Free energy of the spin-½ Kitaev–Heisenberg model on the star (3.12.12) lattice at T = 4

The infinite star (3.12.12) lattice has sites A to F in each cell (x,y). With a bare letter meaning cell 0, the bonds of type 1 are the translates of A–B, C–D and E–F; those of type 2 are the translates of A–C, B–E(−1,0) and D–F; those of type 3 are the translates of A–F(0,−1), B–C and D–E. Each site has Pauli matrices X, Y, Z, and H is the sum of −2 XᵢXⱼ + YᵢYⱼ + ZᵢZⱼ over bonds of type 1, XᵢXⱼ − 2 YᵢYⱼ + ZᵢZⱼ over bonds of type 2 and XᵢXⱼ + YᵢYⱼ − 2 ZᵢZⱼ over bonds of type 3. Bound f = −T ln tr e^(−H/T) per site.

Bounds are rounded outwards (lower ones down, upper ones up). Gaps and their scale Δ come from the printed numbers, and Δ is rounded up.

Cover the lattice with copies of a tile of N sites. The product of their Gibbs states gives Nf ≤ −T ln tr e^(−H_tile/T) + ⟨cut bonds⟩ (Gibbs–Bogoliubov). For a lower bound, put bonds related by H's symmetries in one class, and divide each coupling in the tile by the share of its class that the tiles keep. H is then the mean of that tiling's symmetric images, and as f is concave in H, Nf is at least the scaled tile's free energy.

The tile 1 = A, 2 = B, 3 = C, 4 = D, 5 = E, 6 = F has the trace 2e^(2.58) + e^(2.40) + 2e^(2.39) + e^(2.39) + e^(2.35) + … ≈ 188.87, and the cut bonds average zero, so f ≤ −3.4940. Scaling 3–4 by 3 makes the trace 2e^(3.55) + e^(3.10) + e^(3.08) + 2e^(3.06) + 2e^(2.93) + … ≈ 361.5, so f ≥ −3.9269.

Now order the sites by y, then x, then letter. Give each a shield, a few earlier sites, and let h be its bonds to earlier sites. By strong subadditivity, f is at least the mean over sites of ⟨h⟩ − T[S(site and shield) − S(shield)]. Each term alone is at least −T ln λmax(R), where R is e^(−h/T) traced over the site.
A has the earlier neighbour F(0,−1), and R = 2.333. Its shield then grows by E(−1,0), F(1,−1), F(−1,0).
B has the earlier neighbours A, E(−1,0), and R has eigenvalues 2.150, 2.791 (×2), 3.049. Its shield then grows by F(1,−1), F(−1,0).
C has the earlier neighbours B, A, and R has eigenvalues 2.150, 2.791 (×2), 3.049. Its shield then grows by F(1,−1), F(−1,0).
D has the earlier neighbour C, and R = 2.333. Its shield then grows by F(1,−1), F(−1,0), F(2,−1).
E has the earlier neighbour D, and R = 2.333. Its shield then grows by F(1,−1), F(2,−1), F(−1,0).
F has the earlier neighbours E, D, and R has eigenvalues 2.150, 2.791 (×2), 3.049. Its shield then grows by F(−1,0), F(2,−1).
So −(2/3) ln(2.333 × 3.049 × 3.049 × 2.333 × 2.333 × 3.049) gives f ≥ −3.93. The Markov entropy decomposition instead minimizes that mean over density matrices that agree wherever their images under H's symmetries overlap, with shields grown to k sites. Its gap to the best tiling's f ≤ −3.4940 is given relative to Δ = 0.934, the most that the best lower bound lets f lie below −T ln 2.
k | unknown averages | f ≥ | gap/Δ | time
1 | 7 | −3.7454 | 27% | 0.1 s
2 | 14 | −3.7134 | 23% | 0.1 s
3 | 162 | −3.7133 | 23% | 0.3 s
4 | 588 | −3.7056 | 23% | 1 s

These are some uncertified averages in the density matrices that attain those bounds, with a dash where none of them holds the sites.
average | k = 1 | k = 2 | k = 4
⟨XX⟩ on A, B | 0.365 | 0.367 | 0.363
⟨YY⟩ on A, B | −0.199 | −0.183 | −0.180
⟨XX⟩ on C, D | 0.399 | 0.400 | 0.389
⟨YY⟩ on C, D | −0.159 | −0.134 | −0.132
⟨XX⟩ on A, E(−1,0) | −0.267 | −0.081 | −0.080
⟨XX⟩ on F(0,−1), E(−1,0) | – | 0.019 | 0.016
⟨XX⟩ on D, F(1,−1) | – | −0.017 | −0.004
⟨XX⟩ on C, F(1,−1) | – | −0.033 | −0.002

For comparison, the high-temperature series −T ln 2 − (9/2)T⁻¹ + T⁻² + (75/4)T⁻³ is no bound. It is set beside the bounds on f here.
T | k = 3 ≥ | tiles ≤ | series
16 | −11.366 | −11.304 | −11.363
8 | −6.074 | −5.956 | −6.055
4 | −3.714 | −3.494 | −3.542
2 | −2.814 | −2.452 | −1.043
1 | −2.497 | −2.010 | 14.557